Three qubits on a triangle with Heisenberg exchange, and one mode with transverse coupling

With Pauli matrices X, Y, Z and an untruncated oscillator a, in units of a's quantum,
H = 0.5(Z₁ + Z₂ + Z₃) + X₁X₂ + Y₁Y₂ + Z₁Z₂ + X₁X₃ + Y₁Y₃ + Z₁Z₃ + X₂X₃ + Y₂Y₃ + Z₂Z₃ + a†a + (X₁ + X₂ + X₃)(a + a†).
Bound the ground energy E from below, by sums of squares and by constraints on the ground state's moments.

Bounds are rounded outwards (lower ones down, upper ones up). Gaps and percentages come from the printed numbers, unless stated otherwise.

H is real and commutes with Z₁Z₂Z₃(−1)^(a†a) and permutations of the qubits. A Ritz state with up to 40 quanta gives E ≤ −6.0642316, which is S ≈ 2.56 below the uncoupled level at −3.500. Dropping the square A†A with A = X₁ + X₂ + X₃ + a leaves −3 + 0.5(Z₁ + Z₂ + Z₃) − X₁X₂ + Y₁Y₂ + Z₁Z₂ − X₁X₃ + Y₁Y₃ + Z₁Z₃ − X₂X₃ + Y₂Y₃ + Z₂Z₃, so E ≥ −6.1056, a gap of 0.016 S.

Any other squares A†A may be dropped too, if what remains acts on the qubits alone. Letting A combine a, a† and qubit operators of the same symmetry gives −6.0662, closing 95% of that gap. Further terms in A, the best pair first, with the runners-up in brackets:
(X₁X₂a + X₁X₃a + X₂X₃a) and (X₁X₂a† + X₁X₃a† + X₂X₃a†): −6.06446, 99% closed (in their place, the pair with (Z₁Z₂a + Z₁Z₃a + Z₂Z₃a) would reach about −6.06560 and that with (Y₁Y₂a + Y₁Y₃a + Y₂Y₃a) −6.06577).
Z₁Z₂Z₃a and Z₁Z₂Z₃a†: −6.064328, 99.8% closed (in their place, the pair with (Y₁Y₂Z₃a + Y₁Z₂Y₃a + Z₁Y₂Y₃a) would reach about −6.064335 and that with (Y₁Y₂a + Y₁Y₃a + Y₂Y₃a) −6.064356).

Allowing every A that is linear in the oscillator is the same as minimizing ⟨H⟩ over moments of degree 2 with all ⟨A†A⟩ ≥ 0, and gives −6.064250. An eigenstate also has ⟨[H, O]⟩ = 0, which that optimum violates. Of the most violated cases, these four gain most, with shares from unrounded bounds:
[H, X₁Z₂a] = −Z₂ − iX₁Y₂ − X₁Z₂X₃ + 2i(Y₁a − Y₂a) − X₁Z₂a + iY₁Z₂a + 2i(X₁X₂Y₃a − X₁Y₂X₃a + Y₁Z₂Z₃a − Z₁Z₂Y₃a) − 2i(X₁Y₂a² + X₁Y₂a†a) has the mean 9.9e-4. Imposed alone, it closes 1.3% of what is left.
[H, X₁Y₂Y₃a] = −Y₂Y₃ + i(X₁Y₂Z₃ + X₁Z₂Y₃) − 2i(Z₁Y₂a + Z₁Y₃a − Y₂Z₃a − Z₂Y₃a) − i(X₁X₂Y₃a + X₁Y₂X₃a − Y₁Y₂Y₃a) − X₁Y₂Y₃a + 2i(X₁Y₂Z₃a² + X₁Y₂Z₃a†a + X₁Z₂Y₃a² + X₁Z₂Y₃a†a) has the mean 0.0010. Imposed alone, it closes under 1% of what is left.
[H, X₁Z₂Z₃a] = −Z₂Z₃ − i(X₁Y₂Z₃ + X₁Z₂Y₃) + 2i(Y₁Z₂a + Y₁Z₃a − Y₂Z₃a − Z₂Y₃a) − X₁Z₂Z₃a + iY₁Z₂Z₃a − 2i(X₁Y₂Z₃a² + X₁Y₂Z₃a†a + X₁Z₂Y₃a² + X₁Z₂Y₃a†a) has the mean −9.7e-4. Imposed alone, it closes under 1% of what is left.
[H, X₁X₂a²] = −2(X₁a + X₂a) − 2X₁X₂X₃a − 2X₁X₂a² + i(X₁Y₂a² + Y₁X₂a²) + 2i(X₁Y₂Z₃a² − X₁Z₂Y₃a² + Y₁X₂Z₃a² − Z₁X₂Y₃a²) has the mean −0.0012. Imposed alone, it closes under 1% of what is left.
A ground state has ⟨O†[H, O]⟩ ≥ 0 as well, since O cannot lower its energy. One case limits the fourth moment:
O = a²: ⟨2(X₁a†²a + X₂a†²a + X₃a†²a) + 2a†²a²⟩ ≤ 0.

In the table O runs over the products whose commutator fits the degree, and ⟨Oᵢ†[H, Oⱼ]⟩ is a positive matrix. A row keeps the bound from a subset of its constraints if that came out higher.
constraints | moments | lower bound | gap/S | time
degree 2: squares | 35 | −6.064250 | 7.2e-6 | 20 ms
and [H, O] | 35 | −6.064244 | 4.8e-6 | 30 ms
and O†[H, O] | 35 | −6.0642402 | 3.4e-6 | 0.2 s
degree 4: squares alone | 83 | −6.064250 | 7.2e-6 | 70 ms
and O†[H, O] for O = a² | 83 | −6.0642368 | 2.0e-6 | 0.1 s
and [H, O] | 83 | −6.0642336 | 7.8e-7 | 0.1 s
and O†[H, O] | 83 | −6.0642336* | 7.8e-7 | 2 s
*Proved, but the solver was too inaccurate to tell whether these constraints give more.
Squares of degree 4 alone gain nothing, as their quartic terms cannot cancel. The solver's residuals are bounded with the ground state's ‖aᵏψ‖ ≤ 3ᵏ, which follows from taking those powers for O.

With ⟨H⟩ held below the Ritz bound, the sixth row encloses these moments of the equal mixture of ground states:
moment | first row's optimum (uncertified) | proved
⟨Z₁⟩ | −0.086 | [−0.0857, −0.0856]
⟨X₁X₂⟩ | 0.992 | [0.9924, 0.9925]
⟨Y₁Y₂⟩ | −1e-4 | [−0.0001, 0.0000]
⟨Z₁Z₂⟩ | 0.008 | [0.0075, 0.0076]
⟨X₁a⟩ | −2.978 | [−2.9781, −2.9779]
⟨a²⟩ | 8.934 | [8.9339, 8.9341]
⟨a†a⟩ | 8.932 | [8.9321, 8.9324]